A moment bootstrap for the attractive Hubbard model on the chain at n = 1

Spin-½ electrons move on an infinite one-dimensional lattice. The bonds are j–(j+1). Each site has two bonds.

  H = −Σ_bonds t T_ij + Σ_sites (U/2) q_i²,

with T_ij = Σ_σ (c†_iσ c_jσ + h.c.) and q_i = n_i − 1. Here t = 1 and U = −4. There is n = 1 electron per site, and e is the ground-state energy per site. Which families of operators raise the lower bound on e most?

Bounds on e are rounded outwards (lower ones down, upper ones up). Gaps and percentages come from the rounded bounds.

For any operators O_a, the matrix ⟨O_a† O_b⟩ is positive semidefinite. The expectation values (moments) of a ground state averaged over the symmetries of H, particle–hole included, obey this. So the least energy of all symmetric moments that do, and that have the given density, is a lower bound, which a sum of squares certifies. The equation of motion
  [c_1↑, H] = −[c_0↑ + c_2↑] − 4(n_1↓ − ½) c_1↑
suggests which O to try.

Positive density matrices on single bonds, kept throughout, give e ≥ −3.2361. At that optimum the amplitudes g = ⟨c†_i↑ c_j↑⟩ around a site have Σg² = 2 × 0.447² ≈ 0.400, above Pauli's limit ⟨n↑⟩(1 − ⟨n↑⟩) = 0.500 × 0.500 ≈ 0.250. Operators are taken from windows: those of radius 0 to 10, counted in bonds, around the sites 0 1 2 3 4 5 6 7 hold 8, 10, 12, 14, …, 26 and 28 sites. Taking as O every c_i and c†_i in the largest window gives −3.0460. That optimum has Σg² = 2 × 0.31898² ≈ 0.203. The site is empty, spin up, spin down or doubly occupied with probabilities 0.4425, 0.0575, 0.0575 and 0.4425, for which Cauchy–Schwarz allows 0.0575(√0.4425 + √0.4425)² ≈ 0.102, so no state has these moments. Adding b_iσ = (2n_i,−σ − 1)c_iσ gives −2.6777. With windows of radius 0, 1, 2, 3, 5, 8 and 10 this bound is −2.6802, −2.6783, −2.6779, −2.6777, −2.6777, −2.6777 and −2.6777.

Upper bounds come from trial states. Uncorrelated sites, filled at random so as to minimize just the on-site terms, have energy −2. A BCS state (on-site pair amplitudes up to 0.38) gives e ≤ −2.4691. Matrix-product states of bond dimension 16, 40 and 100 give e ≤ −2.5713, −2.5735 and −2.5737. A gap is the distance from a lower bound to −2.5737, relative to the energy −2 + 2.5737 = 0.5737 gained over the uncorrelated sites.

Each round now tries every remaining family and keeps the best. One-site operators fill the window of radius 7, and the others that of radius 6, which has 19 bonds. Here a pair i, j is a bond; a triple i, j, k is any three connected sites; l is two bonds from i; S is the spin. Adjoints and all spin components are included. The 4-site ρ is the density matrix of the sites 0 1 2 3. A ground state also has ⟨[H, O]⟩ = 0, which is tried for number-conserving O of low degree whose equation needs no new moments. Trials above a size limit were skipped. Each entry is the rise of the rounded lower bound, in percent of the distance 0.1040 from −2.6777 to the upper bound, and 0 stands for anything under 0.05.
family | new moments at first | round 1 | round 2 | round 3 | round 4 | round 5
{n_i, n_i², S_i, c†_i c_j} | 150 | 8.8 | 5.0 | 2.1 | 1.1 | 0.6
{c_i c_i, c_i c_j} | 56 | 0 | 3.4 | 0.9 | 0 | 0.3
q_i c_j | 72 | 15.9 | 4.3 | 4.7 | 3.3 | not tried
S_i c_j | 98 | 28.0 | 5.8 | 4.9 | 5.2 | kept
c†_i c_j c_j | 72 | 11.0 | 7.2 | 6.1 | kept | kept
S_i S_j | 53 | 0 | 0 | 0 | 0 | 0
q_i q_j | 19 | 0 | 0 | 0 | 0 | 0
{c†_i b_j, b†_i b_j} | 279 | 0 | 0 | 0 | 0 | 0
c†_i c_j c_k | 363 | 10.2 | 7.5 | kept | kept | kept
q_i q_j c_k | 134 | 0 | 4.5 | 3.3 | 3.6 | not tried
S_i c_l | 99 | 9.9 | 1.1 | 2.7 | 3.2 | not tried
S_i S_l | 52 | 0 | 0 | 0 | 0 | 0
4-site ρ | 252 | 55.0 | kept | kept | kept | kept
⟨[H, O]⟩ = 0 | 0 | no equations | 0.2 | 0.2 | 0.2 | 0.1
Once 4-site ρ is in, the gain from q_i q_j c_k grows from 0% to 4.5%. Once 4-site ρ is in, the gain from {c_i c_i, c_i c_j} grows from 0% to 3.4%. Most of what S_i c_j offered in round 1 is also supplied by 4-site ρ. Most of what q_i c_j offered in round 1 is also supplied by 4-site ρ.

In the ladder each row adds to those above it. The last columns are some uncertified means at one optimum. Sums and limits use their unrounded values.
added | moments | largest matrix | seconds for this solve alone | lower bound | gap | q_i² | T_ij | S_i·S_j | Σg² | its Cauchy–Schwarz limit
bonds only | 7 | 4 | <0.1 | −3.2361 | 115% | 0.724 | 1.789 | −0.207 | 0.400 | 0.200
c_i | 20 | 28 | <0.1 | −3.0460 | 82% | 0.885 | 1.276 | −0.086 | 0.203 | 0.102
b_i | 46 | 56 | <0.1 | −2.6777 | 18% | 0.821 | 1.035 | −0.092 | 0.134 | 0.147
4-site ρ | 298 | 56 | 0.3 | −2.6205 | 8.2% | 0.798 | 1.024 | −0.068 | 0.131 | 0.161
c†_i c_j c_k | 640 | 164 | 2 | −2.6127 | 6.8% | 0.801 | 1.011 | −0.067 | 0.128 | 0.159
c†_i c_j c_j | 800 | 202 | 5 | −2.6064 | 5.7% | 0.801 | 1.005 | −0.068 | 0.126 | 0.160
S_i c_j | 1064 | 240 | 8 | −2.6010 | 4.8% | 0.802 | 0.996 | −0.066 | 0.124 | 0.159
{n_i, n_i², S_i, c†_i c_j} | 1195 | 240 | 8 | −2.6004 | 4.7% | 0.802 | 0.997 | −0.066 | 0.124 | 0.159
A spin with two neighbours has Σ_j S_i·S_j ≥ −1. In the row 'c_i', a site holds a spin with probability 0.115, which allows −0.115, yet the sum is −0.172. The later rows respect this to 0.01.

From the bound −2.6004 after round 5, leaving out c_i costs 0.0196; b_i costs 0.0089; 4-site ρ costs 0.0070; c†_i c_j c_k costs 0.0053; S_i c_j costs 0.0049; c†_i c_j c_j costs 0.0045; {n_i, n_i², S_i, c†_i c_j} costs 0.0006.

The gap 0.0267 of the best bound splits among the terms of H by the difference of their uncertified means:
term | coefficient per site | mean in the bound | in the best trial state | part of the gap
q_i² | −2 | 0.8017 | 0.7995 | 0.0044
T_ij | −1 | 0.9969 | 0.9747 | 0.0222
These approximate parts add up to 0.0266.

Result: −2.6004 ≤ e ≤ −2.5737, a gap of 4.7%. The best mean-field energy found, −2.4691, is too high by 0.1046 to 0.1313.